Quantum bond vibrations in a C₁₆H₁₂⁺ skeleton with one four-membered ring and two eight-membered rings

In a Su–Schrieffer–Heeger model without Coulomb terms, 15 π electrons in all, each of spin ½, move on 16 carbon atoms, bonded along 1–2–3–4–1, 2–10–9–8–7–6–5–3, 5–16–15–14–13–12–11–6. The one-electron matrix h has −t on each of the 18 bonds, and each t is the coordinate of its own untruncated oscillator, with the potential (t − 1)²/κ and the quantum ω. In units of an unstrained bond's hopping, κ = 0.6 and ω = 0.1. Enclose the ground energy E, counted from the free oscillators' zero-point energy.

Bounds are rounded outwards (lower ones down, upper ones up), and both terms of a bond's energy are rounded so as to lower it. The tables' gaps come from the printed numbers.

At t = 1, det(x + h) = x¹⁶ − 18x¹⁴ + 127x¹² − 449x¹⁰ + 837x⁸ − 782x⁶ + 306x⁴ − 36x² + 1. The occupied Hückel levels are −2.433, −2.012, −1.725, −1.537, −1.390, −0.766, −0.361, −0.200, the last singly, which before rounding give −20.651. A Lewis structure that doubles 1–4, 2–3, 5–16, 6–11, 7–8, 9–10, 12–13, at t = 1.6, gives E ≤ −7·2.6 = −18.2.

At any geometry the electrons' energy is at least −tr|X| − μ, with X = h − μ, and tr|X| ≤ tr(A + XA⁻¹X)/2 for every matrix A > 0. That is quadratic in the t's, so H lies above a set of softened harmonic oscillators. For μ = 0 and a diagonal A, each atom adds −A/2. A bond gains −ct², with c the mean of 1/A on its two atoms, and its ground energy is −c/(1 − κc) + (ω/2)(√(1 − κc) − 1).
A = 2.1, as in McClelland's bound, gives E ≥ −16·1.05 − 18(0.6667 + 0.0078) = −28.941. Better, take A = 2 on the twelve atoms with two bonds and 2.4 on the four atoms with three bonds:
nine bonds of type 2–2: c = 1/2, 1 − κc = 7/10, energy −0.7143 − 0.0082
six bonds of type 2–3: c = 11/24, 1 − κc = 29/40, energy −0.6322 − 0.0075
three bonds of type 3–3: c = 5/12, 1 − κc = 3/4, energy −0.5556 − 0.0067
So E ≥ −(12·2 + 4·2.4)/2 − 9·0.7225 − 6·0.6397 − 3·0.5623 = −28.8276.

From above, relaxing the bonds to t = 1 + κp, with p the bond order, moves the levels to −3.20, −2.69, −2.37, −2.08, −1.91, −1.06, −0.58, −0.31, at an elastic cost of 3.739. From the unrounded levels, that determinant gives E ≤ −24.356, and mixing in states with one phonon and one electron–hole pair gives E ≤ −24.424 (20 ms). The tables give upper minus lower bound relative to the upper bound's gain over Hückel, here 3.773. The choice A = |X|, with μ at the Fermi level, makes the inequality exact at one geometry, but here μ lies on the half-filled level, so |X| is singular. The first two rows are worked above, and the last bound is a separate certificate with a full matrix A.
A | E ≥ | gap
a number | −28.941 | 120%
by number of bonds | −28.8276 | 117%
optimized (40 ms) | −24.843 | 11%

The optimized A leaves frequencies of 0.20 to 0.87 times ω. Against the determinant it loses 0.487, 33% of that in the potential's minimum and 67% in zero-point energy, while the phonon admixture gains 0.068. Uncertified:
bonds | relaxed t | mean t in the lower bound
1–2 | 1.30 | 1.27
1–4, 13–14 | 1.40 | 1.41
2–3 | 1.12 | 1.15
2–10 | 1.42 | 1.41
3–4 | 1.29 | 1.27
3–5 | 1.44 | 1.40
5–6 | 1.20 | 1.22
5–16 | 1.28 | 1.29
6–7 | 1.37 | 1.36
6–11 | 1.34 | 1.32
7–8 | 1.37 | 1.37
8–9 | 1.40 | 1.39
9–10 | 1.34 | 1.35
11–12 | 1.39 | 1.41
12–13 | 1.36 | 1.34
14–15 | 1.34 | 1.33
15–16 | 1.43 | 1.42

one change | range of relaxed t | E ≥, optimized A | E ≤ | gap
ω = 0.03 | as above | −24.600 | −24.378 | 6.0%
ω = 0.3 | as above | −25.422 | −24.531 | 23%
ω = 0.5 | as above | −25.923 | −24.616 | 33%
ω = 1 | as above | −27.024 | −24.779 | 54%
κ = 0.1 | 1.03 to 1.07 | −21.393 | −21.279 | 18%
κ = 0.2 | 1.05 to 1.14 | −22.091 | −21.907 | 15%
κ = 0.3 | 1.07 to 1.21 | −22.781 | −22.535 | 13%
κ = 1.2 | 1.28 to 2.02 | −29.040 | −28.246 | 10%
κ = 1.5 | 1.41 to 2.34 | −31.192 | −30.206 | 10%